Casimir bounds for Fe₉ as a triangle of triangles

Sites 1, 3, 4, 6, 7, 9 are Fe²⁺ (s = 2); sites 2, 5, 8 are Fe³⁺ (s = 5/2). H = Σ J Sᵢ·Sⱼ over 12 bonds (model values, cm⁻¹):
J = 10 on 1–2, 2–3, 4–5, 5–6, 7–8, 8–9
J = 4 on 1–9, 3–4, 6–7
J = −2 on 1–3, 4–6, 7–9
Bound E₀, the lowest of its 3,375,000 energies, by splitting H into solvable pieces.

Bounds are rounded outwards (lower ones down, upper ones up). Gaps, the slack and its shares come from the printed numbers.

If H is a sum of pieces, E₀ is at least the sum of their lowest eigenvalues. S(A) sums the spins on the sites A, so S(A)² = Σ s(s+1) + 2Σ Sᵢ·Sⱼ. Two such spins of sizes a and b, coupled to c (written a ⊗ b → c), have S(A)·S(B) = [c(c+1) − a(a+1) − b(b+1)]/2. Images are under the 6 symmetries generated by (1 3)(4 9)(5 8)(6 7) and (1 4 7)(2 5 8)(3 6 9).

Minimizing each bond, E₀ ≥ −6×10×2×(5/2 + 1) − 3×2×2×2 − 3×4×2×(2 + 1) = −516. That would need S₁·S(2,9) = −7 − 6 = −13, below its minimum −11.

A star is a site with some of its neighbours. A linear program shares the couplings among stars:
  2 S₁·S(2,9) ≥ −2×2×(9/2 + 1) = −22; likewise S₃·S(2,4), S₄·S(3,5), S₆·S(5,7), S₇·S(6,8) and S₉·S(1,8)
  8 S₂·S(1,3) ≥ −8×(5/2)×(4 + 1) = −100; likewise S₅·S(4,6) and S₈·S(7,9)
  −2 S₁·S₃ ≥ −2×2×2 = −8; likewise S₄·S₆ and S₇·S₉
Pairs in several pieces get their full J: 8 + 2 = 10 on 1–2; 2×2 = 4 on 1–9 (and pairs equivalent by symmetry). So E₀ ≥ −6×22 − 3×100 − 3×8 = −456. Triangles such as S(1,2,3)² gain nothing.

S(A)², S(B)² and S(A)·S(B) commute, so mixed pieces are solvable too, bonded or not:
  −(7/20) S₂·S(4…9) + (3/20) S(4…9)² is least at 5/2 ⊗ 2 → 9/2: −(7/20)×5 + (3/20)×6 = −17/20 [3 images]
  −(7/20) S₁·S(3,4,5,8) + (3/40) S(3,4,5,8)² is least at 2 ⊗ 4 → 6: −(7/20)×8 + (3/40)×20 = −13/10 [6 images]
  −(3/20) S₁·S(3,5,6,8) + (1/40) S(3,5,6,8)² is least at 2 ⊗ 6 → 8: −(3/20)×12 + (1/40)×42 = −3/4 [6 images]
  (17/10) S₁·S(2,9) + (3/8) S(2,9)² is least at 2 ⊗ 9/2 → 5/2: (17/10)×(−11) + (3/8)×(99/4) = −1507/160 [6 images]
  −(9/20) S₁·S(3,8) + (1/10) S(3,8)² is least at 2 ⊗ 9/2 → 13/2: −(9/20)×9 + (1/10)×(99/4) = −63/40 [6 images]
  (15/2) S₂·S(1,3) − (7/20) S(1,3)² is least at 5/2 ⊗ 4 → 3/2: (15/2)×(−25/2) − (7/20)×20 = −403/4 [3 images]
Pairs in several pieces get their full J: 15/2 + 17/10 + 2×3/10 + 3/20 + 1/20 = 10 on 1–2; 2×3/10 − 2×3/20 − 2×7/20 − 2×9/20 − 7/10 = −2 on 1–3; 3/10 + 1/20 − 7/20 = 0 on 1–4; 3/10 + 1/5 + 2×3/20 + 1/20 − 3/20 − 2×7/20 = 0 on 1–5; 3/10 − 2×3/20 = 0 on 1–6; 3/4 + 3/10 + 3/20 + 2×1/20 − 3/20 − 2×7/20 − 9/20 = 0 on 1–8; 2×17/10 + 3/10 + 2×3/20 = 4 on 1–9; 3/10 + 2×3/20 + 2×1/20 − 2×7/20 = 0 on 2–5 (and pairs equivalent by symmetry). Subtract the squares' s(s+1) terms, (99/20)×(35/4) + (15/4)×6 = 1053/16. So E₀ ≥ −3×17/20 − 6×13/10 − 6×3/4 − 6×1507/160 − 6×63/40 − 3×403/4 − 1053/16 = −3591/8.

Any state's mean energy bounds E₀ from above. A collinear state with 2, 4, 6, 8 down frustrates 1–9 and gives −6×50 − 2×16 − 3×8 + 16 = −340. In a coupled state Sᵢ acts as gᵢS(A) (projection theorem), with g = 1 at first. Joining A to B adds the energy K times the product S(A)·S(B), where K = Σ J gᵢgⱼ over the bonds between them:
  Align S(1,3) to 4: g = 1/2, inner bonds −2×4 = −8.
  Align S(4,6) to 4: g = 1/2, inner bonds −2×4 = −8.
  Align S(7,9) to 4: g = 1/2, inner bonds −2×4 = −8.
  S(1,3) with S₂, 4 ⊗ 5/2 → 3/2: product (3.75 − 20 − 8.75)/2 = −12.5, K = 2×10×(1/2) = 10, energy −125; g scales by (20 − 12.5)/3.75 = 2 and −1.
  S(4,6) with S₅, 4 ⊗ 5/2 → 3/2: product (3.75 − 20 − 8.75)/2 = −12.5, K = 2×10×(1/2) = 10, energy −125; g scales by (20 − 12.5)/3.75 = 2 and −1.
  S(7,9) with S₈, 4 ⊗ 5/2 → 3/2: product (3.75 − 20 − 8.75)/2 = −12.5, K = 2×10×(1/2) = 10, energy −125; g scales by (20 − 12.5)/3.75 = 2 and −1.
  S(1,2,3) with S(4,5,6), 3/2 ⊗ 3/2 → 2: product (6 − 3.75 − 3.75)/2 = −0.75, K = 4, energy −3; g scales by 1/2 and 1/2.
  S(1…6) with S(7,8,9), 2 ⊗ 3/2 → 1/2: product (0.75 − 6 − 3.75)/2 = −4.5, K = 2×4×(1/2) = 4, energy −18.
So E₀ ≤ −3×8 − 3×125 − 3 − 18 = −420, with S = 1/2.

method | certified E₀ | relative gap to −429.02
12 bonds | ≥ −516.00 | 20%
+ 27 stars | ≥ −456.00 | 6.3%
+ 3 triangles | ≥ −456.00 | 6.3%
30 pieces as above | ≥ −448.88 | 4.6%
best mixed pieces found (0.2 s) | ≥ −448.06 | 4.4%
SDP, ⟨O†O⟩ ≥ 0 for O linear in the spins (8 moments, <0.1 s) | ≥ −517.16 | 21%
SDP, O quadratic (132 moments, <0.1 s) | ≥ −431.96 | 0.69%
collinear | ≤ −340.00 | 21%
coupled | ≤ −420.00 | 2.1%
matrix-product state (80 multiplets kept, S = 1/2, 0.6 s) | ≤ −429.02 | 0

Uncertified ⟨Sᵢ·Sⱼ⟩, averaged over images, in the matrix-product state (coupled state in brackets): −6.15 (−6.25) on 1–2, 3.76 (4.00) on 1–3, −3.12 (−1.75) on 1–9. The last split's slack, −429.02 + 448.875 = 19.855, divides among its pieces by how far their means in that state (from unrounded correlations) exceed their minima:
piece | mean | minimum | share with images
1.7 S₁·S(2,9) + 0.375 S(2,9)² | −8.25 | −1507/160 | 35%
7.5 S₂·S(1,3) − 0.35 S(1,3)² | −99.08 | −100.75 | 25%
−0.35 S₁·S(3,4,5,8) + 0.075 S(3,4,5,8)² | −0.80 | −1.3 | 15%
−0.45 S₁·S(3,8) + 0.1 S(3,8)² | −1.13 | −1.575 | 13%
−0.15 S₁·S(3,5,6,8) + 0.025 S(3,5,6,8)² | −0.50 | −0.75 | 8%
−0.35 S₂·S(4…9) + 0.15 S(4…9)² | −0.62 | −0.85 | 3%
Rounding makes the shares total 99%.